Quantum Max Cut on a graph with 7 vertices and 13 edges

On 7 qubits, hᵢⱼ = (1 − SWAPᵢⱼ)/2 projects on a singlet. Bound the top eigenvalue λ of Σ hᵢⱼ over the 13 edges 1–2, 1–3, 1–5, 2–3, 2–6, 2–7, 3–4, 3–5, 4–5, 4–6, 5–6, 5–7, 6–7.

Bounds are rounded outwards (lower ones down, upper ones up). Percentages come from the printed bounds, and the share of λ that the matching achieves is rounded down.

Any state's score bounds λ from below. A maximum cut, {1,3,6,7} | {2,4,5}, misses 1–3, 4–5, 6–7, and scores 10/2 as a product state. Singlets on the matching 2–7, 3–4, 5–6 leave 1/4 on the other edges, and score 3 + 10/4 = 5.5.

From above, a star of d edges has Σh ≤ (d+1)/2, so the positive parts of 2⟨h⟩ − 1 form a fractional matching. Its dual, yᵢ + yⱼ ≥ 1 with y = 1/2 on every vertex, gives λ ≤ (13 + 3.5)/2 = 8.25.

Squares of Hermitian operators are nonnegative, and expand by h² = h and {hᵢⱼ, hᵢₖ} = (hᵢⱼ + hᵢₖ − hⱼₖ)/2. Images are under (1 7)(3 6).
  (5 − 2(h₁₂ + h₂₃ + h₂₆ + h₂₇))² = 25 − 10(h₁₂ + h₂₃ + h₂₆ + h₂₇) − 2(h₁₃ + h₁₆ + h₁₇ + h₃₆ + h₃₇ + h₆₇), weight 7
  (5 − 3(h₃₄ + h₄₆) − 2h₄₅)² = 25 − 13.5(h₃₄ + h₄₆) − 10h₄₅ − 3(h₃₅ + h₅₆) − 4.5h₃₆, weight 22
  (9 − 4(h₁₅ + h₅₇) − 3(h₃₅ + h₅₆) − h₄₅)² = 81 − 34(h₁₅ + h₅₇) − 27(h₃₅ + h₅₆) − 10h₄₅ − 6(h₁₃ + h₁₆ + h₃₇ + h₆₇) − 2(h₁₄ + h₄₇) − 8h₁₇ − 1.5(h₃₄ + h₄₆) − 4.5h₃₆, weight 9
  (3 − 2(h₁₂ + h₁₃ + h₂₃))² = 9 − 6(h₁₂ + h₁₃ + h₂₃), weight 40, 2 images
The weighted sum is ≥ 0, with constant 7×25 + 22×25 + 9×81 + 2×40×9 = 2174. Dropping non-edges, each coefficient of −h should reach 310:
  1–2, 2–7: 7×10 + 40×6 = 310
  1–3, 6–7: 7×2 + 9×6 + 40×6 = 308, short by 2 each
  1–5, 5–7: 9×34 = 306, short by 4 each
  2–3, 2–6: 7×10 + 40×6 = 310
  3–4, 4–6: 22×13.5 + 9×1.5 = 310.5
  3–5, 5–6: 22×3 + 9×27 = 309, short by 1 each
  4–5: 22×10 + 9×10 = 310
Since h ≤ 1, λ ≤ (2174 + 14)/310 < 7.0581.

Diagonalization certifies 6.60387 ≤ λ ≤ 6.60388. Measured from the lower end, the stars are 25% off and these squares 6.9%. At level k of a hierarchy, a semidefinite program finds the best sum of squares of degree-k polynomials in Paulis or swaps:
  Pauli level 1 (13 moments): λ ≤ 8.7469, 32% off
  swap level 1 (70 moments): λ ≤ 6.6913, 1.3% off
  Pauli level 2 (70 moments): λ ≤ 6.6310, 0.41% off
  swap level 2 (127 moments, 0.8 s): λ ≤ 6.60388, <0.001% off

Uncertified ⟨h⟩ at swap level 1 (in brackets, the top eigenstate), for one edge of each symmetry class: 0.56 (0.57) on 1–2, 0.33 (0.16) on 1–3, 0.67 (0.67) on 1–5, 0.54 (0.60) on 2–3, 0.72 (0.73) on 3–4, 0.39 (0.47) on 3–5, 0.26 (0.20) on 4–5. The relaxation puts 7.676 on the 21 pairs within {1…7}, where a total spin ≥ 1/2 allows (7 − 1)(7 + 3)/8 = 7.5. That constraint alone gives 6.6387, closing 60% of the gap.

Total spin 7/2 scores 0. For each lower total spin S, the top eigenvalue, and its bound from swap level 1 with ⟨hS²⟩ = S(S+1)⟨h⟩ imposed:
  S = 5/2, irrep [6,1], dimension 7 − 1 = 6: x/2 ≈ 3.309, where x² − 11x + 29 = 0; bound 3.310
  S = 3/2, irrep [5,2], dimension 21 − 7 = 14: 5.582; bound 5.586
  S = 1/2, irrep [4,3], dimension 35 − 21 = 14: 6.604; bound 6.616
Only S = 1/2 has a bound reaching λ.

By the printed squares alone, the matching achieves 5.5/7.0581 ≥ 77.9% of λ.